The 2sσ level of BHe⁶⁺ at R = 2 bohr

An electron in ℝ³ has H = −½Δ − 5/r_A − 2/r_B in atomic units, with A and B fixed 2 apart. In ξ = (r_A+r_B)/2 and η = (r_B−r_A)/2, 2sσ has axial angular momentum m = 0, one node in ξ and no node in η. We enclose the 2sσ eigenvalue E.

Bounds are rounded outwards (lower ones down, upper ones up). Gaps and percentages come from the printed numbers, unless stated otherwise.

At R = 0 the level is the 2s state of charge 7, at −49/8. At large R, 2sσ becomes A's n = 2 parabolic state with n₁ = 1, n₂ = 0, at −25/8. The multipole series −25/8 − 2/R + 6/(5R²) − 12/(25R³) estimates −3.8850, without proof.

With E = −(1/2)p², 2r_Ar_B(H−E) splits into
X = −∂(ξ²−1)∂ + p²(ξ²−1) − 14ξ on ξ > 1 and Y = −∂(1−η²)∂ + p²(1−η²) − 6η on |η| < 1.
Let α be X's second eigenvalue, and β Y's lowest. Both grow with p, and they cancel at the p of 2sσ. So any p and λ with α ≥ λ ≥ −β prove E ≥ −(1/2)p², and the reverse inequalities prove the reverse.

For a lower bound take p = 2.8 and λ = 0.4, and put ν = 14/2p = 5/2 and x = 5.6(ξ−1). Expand in Laguerre functions, f = e^(−x/2) Σ cₖLₖ(x). X is the diagonal 11.2(k+1/2) − ν(ν−1) − 14, plus D†D with D = x d/dx + x/2 − 3/2. D†D is a sum of squares that link neighbouring k. Dropping the squares that reach k ≥ 3 can only lower X − 0.4. It leaves a diagonal tail ≥ 21.0 and this form, exact in the proof and rounded here:
−12.55c₀² − 1.35c₁² + 9.85c₂² + (1.5c₀ + c₁)² + (0.5c₁ + 2c₂)².
Gaussian elimination, here and below on the exact form, gives the pivots −10.3 (c₀), 0.118 (c₁), 5.41 (c₂). Each negative one counts an eigenvalue under λ, and with one negative pivot, α ≥ 0.4.

On series Σ (2l+1)uₗPₗ(η) of Legendre polynomials, Y + 0.4 has the form Σ [(2l+1)(l²+l−5.6)uₗ² + 6(l+1)(uₗ−uₗ₊₁)² + 7.84(l+1)(l+2)(uₗ−uₗ₊₂)²/(2l+3)]. Dropping the squares that reach l ≥ 6 leaves a tail ≥ 36.4 and this symmetric 6×6 band matrix:
l | diagonal | to l+1 | to l+2 | pivot
0 | 5.627 | −6 | −5.227 | 5.63
1 | 16.61 | −12 | −9.408 | 10.2
2 | 50.67 | −18 | −13.44 | 15.6
3 | 113.6 | −24 | −17.42 | 29.8
4 | 197.0 | −30 | – | 89.4
5 | 315.8 | – | – | 264
With no negative pivot, β ≥ −0.4 and E ≥ −(1/2)(2.8)² ≥ −3.920.

For an upper bound keep every square, but set the coefficients with k ≥ 3 or l ≥ 6 to zero, which can only raise α and β. At p = 2.78, λ = 0.3 and ν = 350/139, X − 0.3 gives
−12.56c₀² − 1.442c₁² + 9.678c₂² + (1.518c₀ + c₁)² + (0.5180c₁ + 2c₂)² + (−0.4820c₂)²,
with pivots −10.3 (c₀), 0.0507 (c₁), −7.27 (c₂), so α < 0.3. Y + 0.3 gives Σ [(2l+1)(l²+l−5.7)uₗ² + 6(l+1)(uₗ−uₗ₊₁)² + 7.7284(l+1)(l+2)(uₗ−uₗ₊₂)²/(2l+3)], which is about −5.8 at (u₀, u₁, u₂, u₃, u₄, u₅) = (18, 12, 6, 2, 1, 0). So β < −0.3 and E < −3.864.

Keeping N Laguerre and L Legendre terms, and tuning p, gives these bounds on E. The spreads are the distances between the two bounds on α, and on β, at the true p.
N | L | α spread | β spread | lower | upper | gap/(−E) | time
0 | 0 | – | – | −6.60 | none | – | 5 ms
3 | 2 | 0.001 | 6 | −5.48 | −3.41 | 53% | 7 ms
3 | 4 | 0.001 | 0.8 | −4.10 | −3.86 | 6.2% | 7 ms
3 | 6 | 0.001 | 0.01 | −3.8910 | −3.8878 | 0.082% | 6 ms
4 | 8 | 3×10⁻⁵ | 3×10⁻⁵ | −3.888068 | −3.888052 | 0.00041% | 7 ms
5 | 10 | 1×10⁻⁶ | 3×10⁻⁸ | −3.88805465 | −3.88805437 | 7.2×10⁻⁶% | 7 ms
The first row, with no squares, solves 6p + 7/p − 49/p² = 20. With long cuts but one whole group of squares omitted, the bound is −4.86 without p²(1−η²) (25% too low), −4.29 without 6(1−η) (10% too low) and −4.26 without D†D (9.6% too low). The estimate −3.8850 was 0.079% too high.

Uncertified, the eigenfunctions of X and Y for 2sσ have ⟨ξ⟩ = 1.532, ⟨ξ²⟩ = 2.543, ⟨η⟩ = 0.824 and ⟨η²⟩ = 0.709. So ⟨1/r_A⟩ = (1.532 + 0.824)/(2.543 − 0.709) = 1.28, ⟨1/r_B⟩ = (1.532 − 0.824)/(2.543 − 0.709) = 0.386. Their unrounded values give ⟨−½Δ⟩ = 3.31 and, by the virial theorem, dE/dR = 0.29.

Changing the number of ξ nodes from 1, cuts that reach a gap of 0.01% before rounding give:
level | ξ, η nodes | p | N | L | E
1sσ | 0, 0 | 5.2 | 2 | 9 | [−13.502, −13.500]
2sσ | 1, 0 | 2.8 | 4 | 7 | [−3.8883, −3.8880]
3sσ | 2, 0 | 2.0 | 5 | 6 | [−1.9219, −1.9217]
4sσ | 3, 0 | 1.5 | 6 | 6 | [−1.1596, −1.1595]
5sσ | 4, 0 | 1.2 | 8 | 6 | [−0.77850, −0.77848]
Written as −49/(2(n−δ)²), their midpoints have the quantum defects δ ≈ −0.347, −0.510, −0.570, −0.597 and −0.610.